Bose–Hubbard model on the face-centred cubic lattice at fixed chemical potential: moment bootstrap

Each site of the infinite face-centred cubic lattice holds any number of bosons, n = b†b. A site has 12 neighbours.
H = −Σ_⟨ij⟩ (b_i†b_j + h.c.) + 15 Σ n_i(n_i − 1) − 10 Σ n_i.
Bound e, the lowest energy per site over all particle numbers.

Bounds and proved ranges are rounded outwards (lower ends down, upper ends up). Gaps come from the rounded bounds.

For a first lower bound, dropping (b_i − b_j)†(b_i − b_j) ≥ 0 from every bond leaves 15n(n − 1) − 22n on each site. For n = 0, 1, 2, … this convex function starts 0, −22, −14, 24, so e ≥ −22.

Trial states give the upper bounds −13.43 from a mean-field product with ⟨n⟩ = 1.06 and |⟨b⟩| = 0.87; −13.46 from a product of clusters of 4 sites.

The bootstrap works with the moments of a large periodic lattice's ground state, which stays a ground state when averaged over the space group, complex conjugation and the global phase. Let 1 be a neighbour of site 0, and average over the choices. Then
e = −10⟨n⟩ + 15⟨b†²b²⟩ − 12⟨b₀†b₁⟩.
Minimizing this under constraints that the ground state obeys gives a lower bound. For any operators O, the matrix ⟨O†O′⟩ is positive (positivity), and ⟨[H, O]⟩ = 0 (stationarity). As no O can lower the energy, the matrix G(O, O′) = ½⟨O†[H, O′] + O′†[H, O]⟩ is positive too (stability). For example,
G(b, b) = 10⟨n⟩ − 30⟨b†²b²⟩ + 12⟨b₀†b₁⟩
G(b†, b†) = −10 + 50⟨n⟩ + 30⟨b†²b²⟩ − 12⟨b₀†b₁⟩
G(n, n) = 12⟨b₀†b₁⟩
G(b², b²) = −10⟨b†²b²⟩ − 60⟨b†³b³⟩ + 24⟨b₀†²b₀b₁⟩
G(b†b², b†b²) = −20⟨b†²b²⟩ − 80⟨b†³b³⟩ − 30⟨b†⁴b⁴⟩ + 24⟨b₀†²b₀b₁⟩ + 12⟨b₀†³b₀²b₁⟩
G(b†², b†²) = 20 + 400⟨n⟩ + 370⟨b†²b²⟩ + 60⟨b†³b³⟩ − 48⟨b₀†b₁⟩ − 24⟨b₀†²b₀b₁⟩
G(b, b†b²) = −20⟨b†²b²⟩ − 30⟨b†³b³⟩ + 12⟨b₀†²b₀b₁⟩

The first rung is positivity for the operators 1, b₀², b₀³, and b, b† and n on site 0 and its 12 neighbours. Later rungs add stationarity and stability, which grow with the moments in use, and these groups of operators with their adjoints (not counting any that the first rung has):
hops (24 operators): b_i†b_j, n_j on bonds at site 0
cubics (122 operators): b_i, n_i b_i, n_i b_j, b_i†b_j² on the hops' bonds
pairs (49 operators): b_i², b_i b_j there
quartics (73 operators): b_i†²b_i², b_i†²b_i b_j, n_i n_j there
integers: ⟨O†(n₀ − m)(n₀ − m − 1)O′⟩ is positive, for m = 0…3 and O of degree 2 or less
Each dual certificate is checked in interval arithmetic. Its residual is controlled by a priori bounds ⟨b†ᵏbᵏ⟩ ≤ 1.8, 1.3, 0.79, 0.65, … for k = 1, 2, …, which follow from G(bᵏ, bᵏ) ≥ 0.

Each row keeps the earlier constraints. Where there was a choice, the first column shows the gap that each candidate would leave, and the best was taken. Gaps to −13.46 are relative to the size of the best trial state's hopping energy, which is 9.17.
gap if added | added | moments | largest matrix | e ≥ | gap | seconds (other candidates excluded)
– | first rung | 11 | 14 | −22.82 | 102% | 0.03
– | stationarity and stability | 19 | 14 | −22.82 | 102% | 0.05
hops 18%, cubics 18%, pairs 102%, quartics 66%, integers 102%* | cubics | 88 | 74 | −15.07 | 18% | 0.2
hops 10%, pairs 16%, quartics 10%, integers 13% | quartics | 203 | 87 | −14.38 | 10% | 0.7
hops 6.1%, pairs 9.7%, integers 9.7% | hops | 913 | 111 | −14.02 | 6.1% | 19
pairs 6.1%, integers 6.0% | integers | 913 | 111 | −14.01 | 6.0% | 15
– | pairs | 913 | 111 | −14.01 | 6.0% | 21
The last rung has 40 stationarity equations. Its gap is 13% without stability, 10%* without quartics, 9.3% without hops, 7.3% without cubics, 6.1% without integers and still 6.0% without pairs or without stationarity. An asterisk means that the solver stalled short of the optimum, and the entry is the best that was certified with those constraints or some of them.

Some optimal moments of the first and last rungs follow. They are uncertified, and quantities at an optimum use their unrounded values. Extremizing a moment on the last rung, with the energy held below the best trial state's, proves a range for it. A dash marks a first-rung moment that isn't in e, or a range that wasn't calculated.
moment | first rung | last rung | proved range
⟨n⟩ | 1.23 | 1.06 | 0.97 to 1.14
⟨b†²b²⟩ | 0.29 | 0.40 | 0.24 to 0.50
⟨b₀†b₁⟩ | 1.23 | 0.78 | 0.60 to 0.86
⟨n₀n₁⟩ | – | 1.099 | –
⟨b†³b³⟩ | – | 0.052 | –
At the last optimum, G(b, b†b²)² ≤ G(b, b) G(b†b², b†b²) reads 2.88² ≤ 7.99 × 2.47. The bounds leave open whether the density is exactly 1. In all, −14.01 ≤ e ≤ −13.46. Fitted to the last rung's moments, the operator A ≈ b₀ + 1.51n₀b₀ − 0.11 Σ_j b_j + 0.017n₀ Σ_j b_j − 0.11 Σ_j n_j b_j has ⟨A†A⟩ = 0.00056 before rounding, against 1.1 for its first term alone, so its square is a nearly tight constraint.

With stationarity, stability, cubics, quartics and hops added, at other chemical potentials:
coefficient of Σ n | e ≥ | trial state's e | ⟨n⟩
5 | −1.94 | −1.68 | 0.36 to 0.57
−5/2 | −7.00 | −6.46 | 0.69 to 0.92
−35/2 | −22.94 | −22.31 | 1.19 to 1.43
−25 | −33.86 | −33.10 | 1.45 to 1.69